Foreseeing from small pieces where a 2-RDM bound needs help: 8 electrons in 8 orbitals of cis-difluorodiazene with its N2–N3–F4 angle at 180°

cis-difluorodiazene (F₂N₂, SMILES F/N=N\F, with its heavy atoms numbered from the left), with its N2–N3–F4 angle set to 180°. It lies in the xy plane. Bond lengths in Å: N2–N3 1.16; N3–F4 1.40. We keep 8 electrons in 8 localized RHF/6-31G orbitals, and freeze the other 24. Filled in the mean field: 1 = σ(N3–F4), 2 = sp(N2), 3 = πz(N2–N3), 4 = p(N3). Empty: 5 = πz*(N2–N3), 6 = σ*(N3–F4), 7 = outer p(N3), 8 = outer sp(N2). Outer orbitals lie beyond the valence shells.

H = Σ h_pq E_pq + ½ Σ (pq|rs)(E_pq E_rs − δ_qr E_ps), where E_pq = a_p†a_q + b_p†b_q, and a and b annihilate up and down electrons. Our bounds are for this finite model, defined by these rounded integrals, with h_pq = h_qp, (pq|rs) = (qp|rs) = (rs|pq) and all others zero. Repulsion integrals under 12 were replaced by their mean field. All energies are in millihartree.
h11 = −4173, h22 = −3738, h33 = −3930, h44 = −3979, h55 = −3632, h66 = −3337, h77 = −2424, h88 = −2062, h12 = 111, h14 = −59, h16 = −529, h24 = −86, h26 = 1, h27 = 18, h28 = 476, h35 = 178, h47 = 599, h48 = −12, h67 = −10, h68 = −16, h78 = −52
(11|11) = 760, (11|22) = 255, (11|33) = 405, (11|44) = 514, (11|55) = 426, (11|66) = 737, (11|77) = 440, (11|88) = 229, (22|22) = 813, (22|33) = 493, (22|44) = 365, (22|55) = 527, (22|66) = 263, (22|77) = 310, (22|88) = 632, (33|33) = 554, (33|44) = 511, (33|55) = 560, (33|66) = 408, (33|77) = 420, (33|88) = 408, (44|44) = 674, (44|55) = 517, (44|66) = 515, (44|77) = 540, (44|88) = 320, (55|55) = 586, (55|66) = 432, (55|77) = 424, (55|88) = 429, (66|66) = 758, (66|77) = 441, (66|88) = 234, (77|77) = 483, (77|88) = 282, (88|88) = 553
(13|13) = 20, (14|14) = 39, (15|15) = 27, (16|16) = 230, (23|23) = 46, (25|25) = 63, (26|26) = 14, (28|28) = 128, (34|34) = 22, (35|35) = 181, (36|36) = 17, (38|38) = 13, (45|45) = 20, (46|46) = 32, (47|47) = 109, (56|56) = 25, (58|58) = 15, (67|67) = 12
(11|16) = −23, (11|26) = −48, (11|28) = −21, (11|35) = −136, (11|47) = −93, (11|68) = 15, (11|78) = −14, (22|16) = 49, (22|26) = 67, (22|27) = −18, (22|28) = −183, (22|35) = 171, (22|47) = −37, (22|68) = −30, (22|78) = 26, (33|12) = −17, (33|16) = 107, (33|26) = 13, (33|28) = −85, (33|47) = −94, (44|12) = −18, (44|14) = 17, (44|16) = 146, (44|26) = −12, (44|28) = −40, (44|35) = −117, (44|47) = −153, (44|48) = 12, (55|12) = −17, (55|16) = 110, (55|26) = 16, (55|28) = −104, (55|47) = −106, (66|12) = 13, (66|16) = −44, (66|26) = −49, (66|28) = −24, (66|35) = −134, (66|47) = −107, (66|68) = 16, (66|78) = −14, (77|12) = −12, (77|16) = 98, (77|28) = −24, (77|35) = −92, (77|47) = −92, (88|16) = 41, (88|26) = 47, (88|27) = −12, (88|28) = −97, (88|35) = 120, (88|47) = −23, (88|68) = −19, (88|78) = 21
(12|16) = −26, (13|15) = −22, (13|36) = 18, (13|56) = −21, (14|46) = 34, (14|67) = −13, (15|36) = −20, (15|56) = 23, (16|26) = 16, (16|35) = −50, (16|47) = −69, (23|25) = 52, (23|58) = −12, (25|58) = −14, (26|28) = −21, (26|35) = 32, (28|35) = −61, (28|47) = 13, (28|68) = 17, (34|45) = −16, (35|47) = 53, (35|68) = −14, (35|78) = 14, (36|56) = −19, (38|58) = 13, (46|67) = −14

We want to raise a lower bound on the energy E of the lowest singlet. In a large molecule, trying every condition would be too slow. Can small pieces of it, as in the method of increments, tell us which to add? The variational 2-RDM (two-electron reduced density matrix) lower bound, or bootstrap, is a semidefinite program. Its unknowns are the one- and two-body moments (expectation values), and it minimizes ⟨H⟩ under conditions that the true state meets. The moments that it finds, the minimizer, need not be those of any state. They can be taken real, and averaged over spin rotations and the changes of orbitals' signs that leave H unchanged. We start with the sum rules ⟨N⟩ = 8, ⟨E_pq N⟩ = 8⟨E_pq⟩ and ⟨S²⟩ = 0, and with ⟨O†O⟩ ≥ 0 for every O that removes two electrons (the P condition), adds two (Q) or moves one (G). At each step we try several further conditions, and keep the cheapest that gains at least nine tenths as much as the best.

For orbital 1, say, α1 = a1†a1, β1 = b1†b1, α1′ = 1 − α1, n1 = E11, m1 = 2 − n1, and z1 and d1 project on zero and double occupation. A configuration lists the number of electrons in each orbital. The upper bound comes from a trial state, here the lowest singlet eigenvector, at −19026.093. Its main configurations, with their weights rounded down, are 22220000 93.0%, 22022000 3.2%, 02220200 1.5%, 12121100 0.28%, 12210110 0.23%, 21121001 0.23%. Numbers are computed in floating point unless they are called proved. Proved bounds are rounded outwards. Unproved energies and gains can be off by 1 in their last digit, as we round them so that they add up. Working uses the printed numbers, an expectation value given without working uses the unrounded moments, and a 0 may be a small number rounded.

We group each empty orbital with the filled one with which it has the largest exchange integral (pq|pq), which gives {1,6}, {2,8}, {3,5} and {4,7}. A piece is a few of these groups, with the other orbitals frozen at their mean-field occupations. P, Q and G are exact for two electrons or two holes, so the error starts with pairs of groups. We compare them with the lowest singlet of each such piece that has two to four empty orbitals.
piece | filled orbitals | largest integral that excites both | gap
{1,2,6,8} | σ(N3–F4) and sp(N2) | (16|26) = 16 | 0.021
{1,3,5,6} | σ(N3–F4) and πz(N2–N3) | (16|35) = −50 | 2.885
{1,4,6,7} | σ(N3–F4) and p(N3) | (16|47) = −69 | 0.550
{2,3,5,8} | sp(N2) and πz(N2–N3) | (28|35) = −61 | 0.880
{2,4,7,8} | sp(N2) and p(N3) | (28|47) = 13 | 0.006
{3,4,5,7} | πz(N2–N3) and p(N3) | (35|47) = 53 | 0.318
If these errors simply added, the whole bound's would be 4.660.

Step 1. P, Q and G give −19034.970, which leaves a gap of 8.877. We show a few of the moments, rounded, in units of 10⁻⁴. We mostly pick ones that differ a lot from the trial state's, or that a test below depends on.
moment | meaning | trial state | minimizer
z1 | σ(N3–F4) empty | 162 | 187
m1n5 | holes in σ(N3–F4) times electrons in πz*(N2–N3) | 64 | 308
m1n6 | holes in σ(N3–F4) times electrons in σ*(N3–F4) | 715 | 836
n5n6 | electrons in πz*(N2–N3) times electrons in σ*(N3–F4) | 82 | 297
E61² | a pair from σ(N3–F4) to σ*(N3–F4) | −2506 | −2639
E31E65 | electrons from σ(N3–F4) to πz(N2–N3) and from πz*(N2–N3) to σ*(N3–F4) | 340 | 512
E62E53 | electrons from sp(N2) to σ*(N3–F4) and from πz(N2–N3) to πz*(N2–N3) | −822 | −1329
Against the trial state, the minimizer changes the terms of H that move no electrons by +12.29. Among the others, it saves most on moving two electrons from sp(N2) and πz(N2–N3) to πz*(N2–N3) and σ*(N3–F4) (−3.24), then a pair from σ(N3–F4) to σ*(N3–F4) (−3.08), then a pair from sp(N2) to outer sp(N2) (−2.27).
With K = n5 + n6 + n7 + n8 electrons excited, ⟨K(K − 1)⟩/⟨K⟩ would be 1 for double excitations alone. It is 1.08 in the trial state and 1.72 in the minimizer, whose excitations come in larger bunches.

To find the numbered tests, we scan thousands of simple inequalities at the minimizer, and pick a few that it breaks, favouring short ones with a large estimated gain.

(1) X = n6 − m1, the electrons in σ(N3–F4) and σ*(N3–F4) less 2, takes integer values, so X² ≥ X.
⟨X⟩ = ⟨n6 − m1⟩ = 491 − 428 = 63
⟨X²⟩ = ⟨m1 + n6 + 2 z1 + 2 d6 − 2 m1n6⟩ = 428 + 491 + 2(187) + 2(212) − 2(836) = 45
⟨½X(X − 1)⟩ = ½(45) − ½(63) = −9, which is impossible. The trial state gives 10.3.

Erdahl's T2 condition is ⟨O†O + OO†⟩ ≥ 0 for any sum O of products of a creator followed by two annihilators. The three-body terms cancel.
(2) This tests the amplitude for moving two electrons from σ(N3–F4) and πz*(N2–N3) to πz(N2–N3) and σ*(N3–F4) with the T2 operators u = b1†a1a6, v = b1†a3a5 and w = b3†a1a5, writing (u,v) for ⟨u†v + vu†⟩.
(u,u) = ⟨α1β1′α6 + α1′β1α6′⟩ = ⟨α1′ − α1′β1′ − α1′α6 + β1′α6⟩ = 214 − 187 − 213 + 204 = 18
(v,v) = ⟨β1′α3α5 + β1α3′α5′⟩ = ⟨α3′ − β1′α3′ + β1′α5 − α3′α5⟩ = 418 − 67 + 80 − 417 = 14
(w,w) = ⟨α1β3′α5 + α1′β3α5′⟩ = ⟨α1′ − α1′β3′ − α1′α5 + β3′α5⟩ = 214 − 67 − 74 + 378 = 451
(u,v) = ⟨a1†a6†a5a3⟩ = 0
(u,w) = ⟨−a6†b3†b1a5⟩ = −138
(v,w) = ⟨−a3†b3†b1a1⟩ = −26
For O = 4u + v + w, (O,O) = 16(18) + 14 + 451 + 8(0) + 8(−138) + 2(−26) = −403, which is impossible. The trial state gives 129.

T1 is like T2, but for products of three annihilators. Braces limit O to some orbitals. Doublet or quartet limits O to that spin. We can ask that a few orbitals have a positive reduced density matrix, with only the electron numbers and spins that the other orbitals can complete. Its higher moments are new unknowns, shared with any other condition on those orbitals.
A condition's cost is its number of Lagrange multipliers: one for an equation or inequality, and r(r + 1)/2 for each spin block with r rows, which makes 6304 for P, Q and G. Its gain is the rise in the bound when we add it and solve again. Its gain in its piece is defined in the same way, for the piece made of its own orbitals, with the conditions kept so far that lie there.
condition | cost | gain in its piece | gain
T1 on {1,3,5,6} | 220 | 2.772 | 1.241
T1 on {1,4,6,7} | 220 | 0.439 | 0.732
T1 on {2,3,5,8} | 220 | 0.814 | 0.415
quartet T2 on {3,4,5,7} | 300 | 0.234 | 0.066
density matrix of {1,2,6,8} | 945 | 0.021 | 1.139
density matrix of {2,4,7,8} | 945 | 0.006 | 0.146
We keep T1 on {1,3,5,6}, and the gap falls to 7.636.

Step 2.
moment | meaning | trial state | minimizer
m2n5 | holes in sp(N2) times electrons in πz*(N2–N3) | 137 | 266
m4n5 | holes in p(N3) times electrons in πz*(N2–N3) | 55 | 266
n5n6 | electrons in πz*(N2–N3) times electrons in σ*(N3–F4) | 82 | 357
E31E65 | electrons from σ(N3–F4) to πz(N2–N3) and from πz*(N2–N3) to σ*(N3–F4) | 340 | 477
E62E53 | electrons from sp(N2) to σ*(N3–F4) and from πz(N2–N3) to πz*(N2–N3) | −822 | −1339
⟨K(K − 1)⟩/⟨K⟩ is 1.67, against 1.08 in the trial state.

The negative eigenvalues of the whole T1 matrix, over spin orbitals, add up to −1476 in those units, with most weight on products of the orbitals 258 (11%), 268 (6%), 136 (5%) and 167 (4%). Those of T2 add up to −8642, led by 5†16 (3%), 5†35 (2%), 6†56 (2%) and 6†36 (2%).

(3) This tests the amplitude for moving an electron from πz(N2–N3) to πz*(N2–N3) with the T1 operators u = a2b5a8, v = a2b3a8 and w = a2a5b8.
(u,u) = ⟨α2β5α8 + α2′β5′α8′⟩ = ⟨α2′ − α2′β5 − α2′α8 + β5α8⟩ = 96 − 68 − 50 + 19 = −3, which is already impossible
(v,v) = ⟨α2β3α8 + α2′β3′α8′⟩ = ⟨α8 + α2′β3′ − α2′α8 − β3′α8⟩ = 51 + 26 − 50 − 13 = 14
(w,w) = ⟨α2α5β8 + α2′α5′β8′⟩ = ⟨α2′ − α2′α5 − α2′β8 + α5β8⟩ = 96 − 65 − 40 + 19 = 10
(u,v) = ⟨−b5†b3α2′ + b5†b3α8⟩ = −11 + (−3) = −14
(u,w) = ⟨−a5†b8†b5a8⟩ = −1
(v,w) = ⟨−a5†b8†b3a8⟩ = 1
For O = 8u + 5v + w, (O,O) = 64(−3) + 25(14) + 10 + 80(−14) + 16(−1) + 10(1) = −958, which is impossible. The trial state gives 490.

(4) This tests the amplitude for moving two electrons from σ(N3–F4) and πz*(N2–N3) to πz(N2–N3) and σ*(N3–F4) with the T2 operators u = b1†a1a6, v = b3†a1a5 and w = b1†a2a6.
(u,u) = ⟨α1β1′α6 + α1′β1α6′⟩ = ⟨α1′ − α1′β1′ − α1′α6 + β1′α6⟩ = 203 − 172 − 202 + 191 = 20
(v,v) = ⟨α1β3′α5 + α1′β3α5′⟩ = ⟨α1′ − α1′β3′ − α1′α5 + β3′α5⟩ = 203 − 42 − 51 + 359 = 469
(w,w) = ⟨β1′α2α6 + β1α2′α6′⟩ = ⟨α2′ − β1′α2′ + β1′α6 − α2′α6⟩ = 96 − 34 + 191 − 60 = 193
(u,v) = ⟨−a6†b3†b1a5⟩ = −123
(u,w) = ⟨−a2†a1 + a2†a1β1′ + a2†a1α6⟩ = −(−23) + (−31) + (−24) = −32
(v,w) = 0
For O = 9u + 2v + w, (O,O) = 81(20) + 4(469) + 193 + 36(−123) + 18(−32) + 4(0) = −1315, which is impossible. The trial state gives 401.

T2′ extends T2 by letting each of its two squares add its own single annihilators, on any of the same orbitals, to O.
condition | cost | gain in its piece | gain
T1 on {1,2,6,8} | 220 | 0.020 | 0.159
T1 on {1,4,6,7} | 220 | 0.439 | 0.549
quartet T2 on {1,3,5,6} | 300 | 0.000 | 1.035
density matrix of {1,2,6,8} | 945 | 0.021 | 0.656
density matrix of {2,4,7,8} | 945 | 0.006 | 0.145
T1 on {1,2,3,5,6,8} | 2695 | 3.231 | 2.137
T2′ on {2,3,5,8} | 2928 | 0.880 | 0.216
T2′ on {3,4,5,7} | 2928 | 0.318 | 0.035
We keep T1 on {1,2,3,5,6,8}, and the gap falls to 5.499.

Step 3.
moment | meaning | trial state | minimizer
m4 | holes in p(N3) | 119 | 226
m1n6 | holes in σ(N3–F4) times electrons in σ*(N3–F4) | 715 | 792
m4n5 | holes in p(N3) times electrons in πz*(N2–N3) | 55 | 291
E64² | a pair from p(N3) to σ*(N3–F4) | −500 | −977
E51E63 | electrons from σ(N3–F4) to πz*(N2–N3) and from πz(N2–N3) to σ*(N3–F4) | 494 | 932
⟨K(K − 1)⟩/⟨K⟩ is 1.53, against 1.08 in the trial state.

(5) This tests the amplitude for moving a pair from p(N3) to σ*(N3–F4) with the T1 operators u = a1a6b6, v = a2a6b6 and w = a1a4b4.
(u,u) = ⟨α1α6β6 + α1′α6′β6′⟩ = ⟨α1′ − α1′α6 − α1′β6 + α6β6⟩ = 203 − 202 − 194 + 208 = 15
(v,v) = ⟨α2α6β6 + α2′α6′β6′⟩ = ⟨α2′ − α2′α6 − α2′β6 + α6β6⟩ = 92 − 40 − 28 + 208 = 232
(w,w) = ⟨α1α4β4 + α1′α4′β4′⟩ = ⟨1 − α1′ − α4′ − β4′ + α1′α4′ + α1′β4′ + α4′β4′⟩ = 10000 − 203 − 113 − 113 + 27 + 31 + 71 = 9700
(u,v) = ⟨−a2†a1 + a2†a1α6 + a2†a1β6⟩ = −(−25) + (−23) + (−30) = −28
(u,w) = ⟨a6†b6†b4a4⟩ = −488
(v,w) = 0
For O = 20u + 2v + w, (O,O) = 400(15) + 4(232) + 9700 + 80(−28) + 40(−488) + 4(0) = −5132, which is impossible. The trial state gives 3836.

From here on, if no candidate gains much, we also try T2′ on one or two pieces of three groups, which we pick by an estimate on the whole molecule.
condition | cost | gain in its piece | gain
T1 on {2,4,7,8} | 220 | 0.003 | 0.000
quartet T2 on {1,3,5,6} | 300 | 0.000 | 0.339
density matrix of {1,2,6,8} | 945 | 0.021 | 0.284
density matrix of {1,3,5,6} | 945 | 0.113 | 2.133
density matrix of {1,4,6,7} | 945 | 0.550 | 1.205
density matrix of {2,3,5,8} | 945 | 0.880 | 0.250
density matrix of {3,4,5,7} | 945 | 0.318 | 0.102
T1 on {1,3,4,5,6,7} | 2695 | 2.049 | 0.793
quartet T2 on {1,2,4,6,7,8} | 4095 | 0.672 | 0.667
We keep the density matrix of {1,3,5,6}, and the gap falls to 3.366.

Step 4.
moment | meaning | trial state | minimizer
m2m4 | holes in sp(N2) times holes in p(N3) | 6 | 90
m4n5 | holes in p(N3) times electrons in πz*(N2–N3) | 55 | 219
n5n7 | electrons in πz*(N2–N3) times electrons in outer p(N3) | 28 | 138
E53 | an electron from πz(N2–N3) to πz*(N2–N3) | −19 | −15
E62E53 | electrons from sp(N2) to σ*(N3–F4) and from πz(N2–N3) to πz*(N2–N3) | −822 | −991
Against the trial state, the minimizer changes the terms of H that move no electrons by +7.07. Among the others, it saves most on moving two electrons from sp(N2) and πz(N2–N3) to πz*(N2–N3) and σ*(N3–F4) (−1.09), then an electron from πz(N2–N3) to πz*(N2–N3) (−0.83), then two electrons from πz(N2–N3) and p(N3) to πz*(N2–N3) and outer p(N3) (−0.82).
⟨K(K − 1)⟩/⟨K⟩ is 1.45, against 1.08 in the trial state.

The negative eigenvalues of T1 add up to −843, led by 456 (9%), 167 (6%), 455 (5%) and 278 (4%). Those of T2 add up to −4464, led by 1†45 (3%), 4†16 (3%), 5†17 (2%) and 5†27 (2%).

condition | cost | gain in its piece | gain
quartet T2 on {1,4,6,7} | 300 | 0.439 | 0.163
density matrix of {1,4,6,7} | 945 | 0.550 | 0.513
density matrix of {2,3,5,8} | 945 | 0.880 | 0.174
density matrix of {2,4,7,8} | 945 | 0.006 | 0.159
density matrix of {3,4,5,7} | 945 | 0.318 | 0.080
T2′ on {1,2,6,8} | 2928 | 0.021 | 0.041
T2′ on {1,3,5,6} | 2928 | 0.000 | 0.000
quartet T2 on {1,2,4,6,7,8} | 4095 | 0.672 | 0.685
quartet T2 on {2,3,4,5,7,8} | 4095 | 1.018 | 0.154
T2′ on {1,3,4,5,6,7} | 30201 | 1.120 | 0.734
We keep quartet T2 on {1,2,4,6,7,8}, and the gap falls to 2.681.

Step 5.
moment | meaning | trial state | minimizer
z4 | p(N3) empty | 33 | 43
m4n5 | holes in p(N3) times electrons in πz*(N2–N3) | 55 | 192
n5n7 | electrons in πz*(N2–N3) times electrons in outer p(N3) | 28 | 128
E54E43 | electrons from p(N3) to πz*(N2–N3) and from πz(N2–N3) to p(N3) | −1 | 33
E62E53 | electrons from sp(N2) to σ*(N3–F4) and from πz(N2–N3) to πz*(N2–N3) | −822 | −974
⟨K(K − 1)⟩/⟨K⟩ is 1.39, against 1.08 in the trial state.

(6) This tests the amplitude for moving an electron from πz(N2–N3) to πz*(N2–N3) with the T2 operators u = b4†a4a5, v = b7†a5a7 and w = b4†a3a4.
(u,u) = ⟨α4β4′α5 + α4′β4α5′⟩ = ⟨α4′ − α4′β4′ − α4′α5 + β4′α5⟩ = 75 − 43 − 50 + 46 = 28
(v,v) = ⟨α5α7β7′ + α5′α7′β7⟩ = ⟨β7 + α5α7 − α5β7 − α7β7⟩ = 50 + 30 − 33 − 23 = 24
(w,w) = ⟨α3α4β4′ + α3′α4′β4⟩ = ⟨β4′ + α3′α4′ − α3′β4′ − α4′β4′⟩ = 75 + 24 − 25 − 43 = 31
(u,v) = ⟨a4†b7†b4a7⟩ = 26
(u,w) = ⟨a5†a3α4′ − a5†a3β4′⟩ = 3 − (−10) = 13
(v,w) = 0
For O = 3u − 3v − w, (O,O) = 9(28) + 9(24) + 31 − 18(26) − 6(13) + 6(0) = −47, which is impossible. The trial state gives 47.

condition | cost | gain in its piece | gain
quartet T2 on {1,2,6,8} | 300 | 0.020 | 0.000
quartet T2 on {2,3,5,8} | 300 | 0.814 | 0.002
density matrix of {1,4,6,7} | 945 | 0.550 | 0.193
density matrix of {2,4,7,8} | 945 | 0.006 | 0.012
T1 on {2,3,4,5,7,8} | 2695 | 1.131 | 0.080
T2′ on {3,4,5,7} | 2928 | 0.318 | 0.043
T2′ on {1,2,4,6,7,8} | 30201 | 0.200 | 0.481
T2′ on {1,3,4,5,6,7} | 30201 | 1.120 | 0.380
The last addition has cut the gain of the density matrix of {2,4,7,8} from 0.159 to 0.012. We keep T2′ on {1,2,4,6,7,8}, and the gap falls to 2.200.

Step 6.
moment | meaning | trial state | minimizer
m3n7 | holes in πz(N2–N3) times electrons in outer p(N3) | 27 | 94
m4n5 | holes in p(N3) times electrons in πz*(N2–N3) | 55 | 156
n5n7 | electrons in πz*(N2–N3) times electrons in outer p(N3) | 28 | 114
E54E43 | electrons from p(N3) to πz*(N2–N3) and from πz(N2–N3) to p(N3) | −1 | 32
E62E53 | electrons from sp(N2) to σ*(N3–F4) and from πz(N2–N3) to πz*(N2–N3) | −822 | −957
⟨K(K − 1)⟩/⟨K⟩ is 1.27, against 1.08 in the trial state.

The negative eigenvalues of T1 add up to −213, led by 347 (16%), 455 (11%), 355 (7%) and 156 (6%). Those of T2 add up to −1486, led by 5†37 (6%), 5†35 (5%), 3†45 (4%) and 3†35 (4%).

(7) This tests the amplitude for moving an electron from πz(N2–N3) to πz*(N2–N3) with the T1 operators u = b3a4a7, v = b4a5a7 and w = a4a5b7.
(u,u) = ⟨β3α4α7 + β3′α4′α7′⟩ = ⟨α7 + β3′α4′ − β3′α7 − α4′α7⟩ = 50 + 24 − 25 − 49 = 0
(v,v) = ⟨β4α5α7 + β4′α5′α7′⟩ = ⟨β4′ − β4′α5 − β4′α7 + α5α7⟩ = 70 − 39 − 23 + 27 = 35
(w,w) = ⟨α4α5β7 + α4′α5′β7′⟩ = ⟨α4′ − α4′α5 − α4′β7 + α5β7⟩ = 70 − 39 − 23 + 30 = 38
(u,v) = ⟨a5†b4†b3a4⟩ = 12
(u,w) = ⟨a5†b7†b3a7⟩ = −11
(v,w) = ⟨−a4†b7†b4a7⟩ = −26
For O = 8u − 2v + w, (O,O) = 64(0) + 4(35) + 38 − 32(12) + 16(−11) − 4(−26) = −278, which is impossible. The trial state gives 263.

condition | cost | gain in its piece | gain
T1 on {1,4,6,7} | 220 | 0.439 | 0.000
T1 on {2,4,7,8} | 220 | 0.003 | 0.000
quartet T2 on {2,3,5,8} | 300 | 0.814 | 0.000
density matrix of {3,4,5,7} | 945 | 0.318 | 0.087
T2′ on {1,2,6,8} | 2928 | 0.021 | 0.000
quartet T2 on {1,2,3,5,6,8} | 4095 | 0.162 | 0.130
quartet T2 on {2,3,4,5,7,8} | 4095 | 1.018 | 0.077
T2′ on {1,2,3,5,6,8} | 30201 | 0.797 | 0.352
T2′ on {1,3,4,5,6,7} | 30201 | 1.120 | 0.170
T2′ on {2,3,4,5,7,8} | 30201 | 1.773 | 0.200
We keep T2′ on {1,2,3,5,6,8}, and the gap falls to 1.848.

At three of the six steps, a condition with the largest gain in its piece also gained most in the whole. These six additions cost 68357. Leaving out each addition in turn would lose 0.000, 0.047, 0.394, 0.000, 0.308 and 0.352. So quartet T2 on {1,2,4,6,7,8}, for one, could now be dropped. For comparison, P, Q and G would leave 3.114 with all of T1 at a cost of 15792, or 0.290 with all of T2′ at a cost of 164856.

For the conditions that we kept, the Lagrange multipliers write H as a constant plus terms with nonnegative expectation values (a sum-of-squares certificate, too long to print). Rounding them and the trial state, checking in exact arithmetic and rounding the result outwards proves −19027.941 ≤ E ≤ −19026.092.
Evaluating the certificate in the trial state shows where the remaining gap is, rounded so as to add up: 0.100 in P, 0.065 in Q, 1.124 in G, 0.040 in T1 on {1,2,3,5,6,8}, 0.098 in the density matrix of {1,3,5,6}, 0.006 in quartet T2 on {1,2,4,6,7,8}, 0.196 in T2′ on {1,2,4,6,7,8} and 0.219 in T2′ on {1,2,3,5,6,8}. The other condition has under 0.001.